Frustrating spins 1/2 and 1 on a 9-site fragment of the face-centred cubic lattice

Sites 1, 2, 4, 6, 8, 9 have spin s = 1; sites 3, 5, 7 have spin s = 1/2. H = Σ J Sᵢ·Sⱼ over 14 bonds:
J = 1 on 1–6, 2–6, 3–4, 4–5, 4–8, 4–9, 5–6, 6–7
J = x on 1–2, 1–5, 2–5, 5–8, 5–9, 8–9
As x rises from 0, bound the first point x* at which the ground state's total spin changes.

Bounds are rounded outwards (lower ones down, upper ones up), and the intercepts and slopes of the states' lines are rounded up. Percentages come from the printed bounds.

Write H = A + xB. For x ≤ 0, Lieb–Mattis applies to the sublattices {1,2,3,5,7,8,9} and {4,6}, of spins 4×1 + 3×1/2 = 11/2 and 2×1 = 2, so S = 7/2. Let E be the lowest energy with S = 7/2, and F that of the other 7 sectors. Certified diagonalization (<0.1 s) gives, at x = 0:
S | multiplets | energy ≥ | slope ⟨B⟩ ≤
1/2 | 178 | −7.315 | 2.409
3/2 | 272 | −7.530 | 2.910
5/2 | 258 | −7.736 | 3.398
7/2 | 177 | −7.932 | 3.876
9/2 | 90 | −5.137 | 3.859
11/2 | 33 | −2.050 | 3.844
13/2 | 8 | 1.775 | 3.760
The one sector left out has energy ≥ 5.999.

Split B into solvable pieces, with S(…) summing spins:
  0.5 S(1,2,5)² ≥ 0.5×(1/2)×(3/2) = 0.375; likewise S(5,8,9)²
Subtract the squares' s(s+1) terms, 2×2 + 1×0.75 = 4.75. So B ≥ 2×0.375 − 4.75 = −4. By Weyl, F ≥ −7.736 − 4x while E's state at x = 0 gives E ≤ −7.931 + 3.876x, so x* ≥ 0.195/7.876 ≥ 0.0247.

E and F are concave, so they lie above their chords and below their states' lines ⟨A⟩ + x⟨B⟩. The spin holds while one of E's lines is under F's chords, and has changed once one of F's lines is under E's chords. A coarse scan first finds the spin changed at x = 0.5, so start there.
x = 0.5: E ≥ −6.014 with line −7.895 + 3.765x, and F ≥ −6.452 (S = 1/2) with line −6.067 − 0.768x.
  −7.931 + 3.876x minus F's chord is −0.195 at 0 and 0.459 at 0.5, so x* ≥ 0.5×0.195/0.654 ≥ 0.14.
  −6.067 − 0.768x minus E's chord is 1.865 at 0 and −0.437 at 0.5, so x* ≤ 0.5×1.865/2.302 ≤ 0.41.
x = 0.3: E ≥ −6.775 with line −7.925 + 3.835x, and F ≥ −6.724 (S = 5/2) with line −7.727 + 3.347x.
  [0, 0.3] is safe: at worst, at 0.3, −6.774 < −6.724.
  −7.925 + 3.835x minus F's chord is −0.0505 at 0.3 and 0.4445 at 0.5, so x* ≥ 0.3 + 0.2×0.0505/0.495 ≥ 0.320.
  −6.067 − 0.768x minus E's chord is 0.4776 at 0.3 and −0.437 at 0.5, so x* ≤ 0.3 + 0.2×0.4776/0.9146 ≤ 0.405.
x = 0.35: E ≥ −6.584 with line −7.921 + 3.824x, and F ≥ −6.557 (S = 5/2) with line −7.724 + 3.338x.
  [0.3, 0.35] is safe: at worst, at 0.35, −6.582 < −6.557.
  −7.925 + 3.835x minus F's chord is −0.02575 at 0.35 and 0.4445 at 0.5, so x* ≥ 0.35 + 0.15×0.02575/0.47025 ≥ 0.358.
x = 0.43: E ≥ −6.279 with line −7.911 + 3.798x, and F ≥ −6.403 (S = 5/2) with line −6.303 − 0.228x.
  −7.925 + 3.835x minus F's chord is −0.02575 at 0.35 and 0.12705 at 0.43, so x* ≥ 0.35 + 0.08×0.02575/0.1528 ≥ 0.363.
  −6.303 − 0.228x minus E's chord is 0.2012 at 0.35 and −0.12204 at 0.43, so x* ≤ 0.35 + 0.08×0.2012/0.32324 ≤ 0.400.
x = 0.38: E ≥ −6.4685 with line −7.918 + 3.8148x, and F ≥ −6.4566 (S = 5/2) with line −7.7229 + 3.3326x.
  [0.35, 0.38] is safe: at worst, at 0.38, −6.468 < −6.457.
  −7.918 + 3.8148x minus F's chord is −0.011776 at 0.38 and 0.125364 at 0.43, so x* ≥ 0.38 + 0.05×0.011776/0.13714 ≥ 0.384.
x = 0.39: E ≥ −6.4304 with line −7.9168 + 3.8117x, and F ≥ −6.4233 (S = 5/2) with line −7.7222 + 3.3309x.
  [0.38, 0.39] is safe: at worst, at 0.39, −6.430 < −6.424.
  −7.9168 + 3.8117x minus F's chord is −0.006937 at 0.39 and 0.125231 at 0.43, so x* ≥ 0.39 + 0.04×0.006937/0.132168 ≥ 0.3920.
  −6.303 − 0.228x minus E's chord is 0.03848 at 0.39 and −0.12204 at 0.43, so x* ≤ 0.39 + 0.04×0.03848/0.16052 ≤ 0.3996.
x = 0.405: E ≥ −6.3733 with line −7.9149 + 3.8068x, and F ≥ −6.3965 (S = 5/2) with line −6.3082 − 0.2177x.
  −7.9149 + 3.8068x minus F's chord is −0.006948 at 0.39 and 0.023354 at 0.405, so x* ≥ 0.39 + 0.015×0.006948/0.030302 ≥ 0.3934.
  −6.3082 − 0.2177x minus E's chord is 0.037297 at 0.39 and −0.0230685 at 0.405, so x* ≤ 0.39 + 0.015×0.037297/0.0603655 ≤ 0.3993.

So 0.3934 ≤ x* ≤ 0.3993. The width is 1.5% of the lower end, and Weyl's bound reached 6.3% of that end. To first order in x, S = 5/2 would cross at (−7.736 + 7.932)/(3.876 − 3.398) ≈ 0.410. Classical spins start to cant near 0.400. Further diagonalization finds a ground state with S = 5/2 at x = 0.401; S = 1/2 at x = 0.5, 1, 1.5, 2, 3, 5 and 10.